Lower bounds from smaller clusters, for p p d̄ π⁻

Four point charges move in continuous three-dimensional space, with H = Σ pᵢ²/2mᵢ + Σᵢ<ⱼ qᵢqⱼ/rᵢⱼ and ħ = 1. Particles 1 to 4 are d̄, p, p, π⁻, with charges −1, +1, +1, −1 and masses 17.75, 8.88, 8.88, 1.321 in muon masses, so that energies are in muonic hartree. Only Coulomb forces act, and nothing decays. E is the bottom of the spectrum, at zero total momentum, with identical particles symmetric in space. Labels such as 12 name groups of particles. Bound E by splitting H.

Bounds are rounded outwards (lower ones down, upper ones up), with the hydrogen molecules' inverse masses and each ν in the sums over pairs rounded down. Gaps, and percentages of them, come from the printed numbers.

If H is split into pieces, E is at least the sum of their ground energies. An attraction −g/r with kinetic energy νk²/2, where the momentum k is conjugate to the separation, has the ground energy −g²/(2ν). An isolated pair has ν = 1/mᵢ + 1/mⱼ:
attracting pairs | g | ν | energy alone
12, 13 | 1 | 1/17.75 + 1/8.88 | −2.959
24, 34 | 1 | 1/8.88 + 1/1.321 | −0.5750

Drop the repulsions (14, 23) and divide each particle's kinetic energy equally among its attractions. Rounded down, the pairs get ν₁₂ = ν₁₃ = 0.08447; ν₂₄ = ν₃₄ = 0.4348, so E ≥ −½[2 × 1/0.08447 + 2 × 1/0.4348] ≥ −14.139. Better, particle 1 gives 0.5 to 12 and 0.5 to 13; 2 gives all to 12; 3 gives all to 13; 4 gives 0.5 to 24 and 0.5 to 34. Then ν₁₂ = ν₁₃ = 0.1407; ν₂₄ = ν₃₄ = 0.3785, and E ≥ −½[2 × 1/0.1407 + 2 × 1/0.3785] ≥ −9.750.

At zero total momentum p₁ can be eliminated, and any combination Σcₙpₙ with cⱼ − cᵢ = 1 (and c₁ = 0) is conjugate to the separation of i and j. A semidefinite program picks
k₁₂ = p₂ + 0.181p₃ + 0.403p₄, ν₁₂ = 0.1604
k₁₃ = 0.181p₂ + p₃ + 0.403p₄, ν₁₃ = 0.1604
k₂₄ = −0.077p₂ + 0.029p₃ + 0.923p₄, ν₂₄ = 0.446
k₃₄ = 0.029p₂ − 0.077p₃ + 0.923p₄, ν₃₄ = 0.446
To three decimals, Σνk² is 0.169p₂² + 0.169p₃² + 0.812p₄² + 0.112p₂·p₃ + 0.113p₂·p₄ + 0.113p₃·p₄, and twice the kinetic energy is 0.169p₂² + 0.169p₃² + 0.813p₄² + 0.113p₂·p₃ + 0.113p₂·p₄ + 0.113p₃·p₄. Unrounded, the latter minus the former is positive semidefinite. So E ≥ −½[2 × 1/0.1604 + 2 × 1/0.446] ≥ −8.477.

A triple can also keep part of a repulsion. Each takes a positive part of the kinetic form, which fixes its three ν (rounded here, with their shares of the isolated values; the rest of each is spent in triples that lack that pair). Its energy is at least inf (hφ)/φ for its Hamiltonian h and any φ > 0 (Barta). Here log φ is a polynomial of 255 terms in compactified distances, and Bernstein expansions verify the infimum. With optimized shares:
123: potential −0.78/r₁₂ − 0.78/r₁₃ + 0.84/r₂₃, with ν₁₂ = 0.1256 (74%), ν₁₃ = 0.1256 (74%), ν₂₃ = 0.1252 (56%). Its pair 12 alone would have −2.422, and the triple is above −2.4581.
124 (and likewise 134): potential −0.22/r₁₂ − 0.63/r₂₄ + 0.5/r₁₄, with ν₁₂ = 0.04288 (25%), ν₂₄ = 0.31555 (36%), ν₁₄ = 0.15039 (18%). Its pair 24 alone would have −0.6289, and the triple is above −0.6364.
234: potential −0.37/r₂₄ − 0.37/r₃₄ + 0.16/r₂₃, with ν₂₄ = 0.3863 (44%), ν₃₄ = 0.3863 (44%), ν₂₃ < 0.0001. Its pair 24 alone would have −0.1772, and the triple is above −0.3622.
So E ≥ −2.4581 − 2 × 0.6364 − 0.3622 ≥ −4.094.

Alternatively, keep all six forces. At each distance R of its nuclei, a hydrogen molecule's electrons lie above the clamped curve W(R), which includes 1/R and is bounded below separately. Let −ε(s) be the resulting lower bound on the nuclear motion sk²/2 + W, so that ε(0) = 1.1746. Reversing all charges, let 2 and 3 play the molecule's electrons, with an inverse mass of at least a = 0.1126, and keep only the relative motion of 1 and 4, whose inverse masses, rounded down, add up to ν = 0.81333. Scaling gives s = ν/a ≥ 7.2, and E ≥ −ε/a = −1.0118/0.1126 ≥ −8.986. Better, give a share θ of the whole potential to this molecule, with a = 0.1114, and the rest to a second, of opposite charges, in which 1 and 4 play the electrons, with inverse mass b = 0.05633. What is left lets the nuclei vibrate with s = (0.81333 − 2b)/a ≥ 6.2 and (0.2252 − 2a)/b ≥ 0.042. So E ≥ −1.0118θ²/a − 1.1168(1 − θ)²/b, whose maximum, near θ = 0.686, is at least −6.229. The value ε = 1.0118 isn't set by the well, but is all that is proved about W beyond R = 170.

From above, 200 correlated Gaussians give E ≤ −3.675, in ball arithmetic. Relative to that energy:
pieces | E ≥ | gap | seconds
pairs, equal shares | −14.139 | 285% | –
pairs, tuned shares | −9.750 | 165% | –
pairs, mixed momenta | −8.477 | 131% | 0.04
triples | −4.094 | 11% | 120
one hydrogen molecule | −8.986 | 145% | –
two hydrogen molecules | −6.229 | 69% | –
Thus −4.094 ≤ E ≤ −3.675, from the row for triples. Triples close 91% of the gap that pairs leave.

The rest is uncertified. The triples' own trial energies add up to −4.040, so up to about 13% of their gap comes from bounding them, and the rest from the splitting. With the repulsions dropped, the best triples would give about −8.34. In the Gaussian state the repulsion is 0.980 (14) and 1.84 (23), or 59% of the pairs' gap of 4.802. Each triple's mean in that state exceeds its bound. The last column is the loss, relative to |E|, of the best splitting without that triple and its copies.
triple | mean | excess, over all copies | loss without it
123 | −2.4068 | 0.0513 | 61%
124 (×2) | −0.5185 | 0.2358 | 29%
234 | −0.2316 | 0.1306 | 6.2%

The relaxations' optimal ⟨1/r⟩, beside the Gaussian state's:
pairs | coupling | pairs' optimum | triples' optimum | Gaussians
12, 13 | −1 | 6.23 | 3.7 | 4.03
14 | +1 | dropped | 0.60 | 0.980
23 | +1 | dropped | 1.1 | 1.84
24, 34 | −1 | 2.24 | 1.2 | 1.06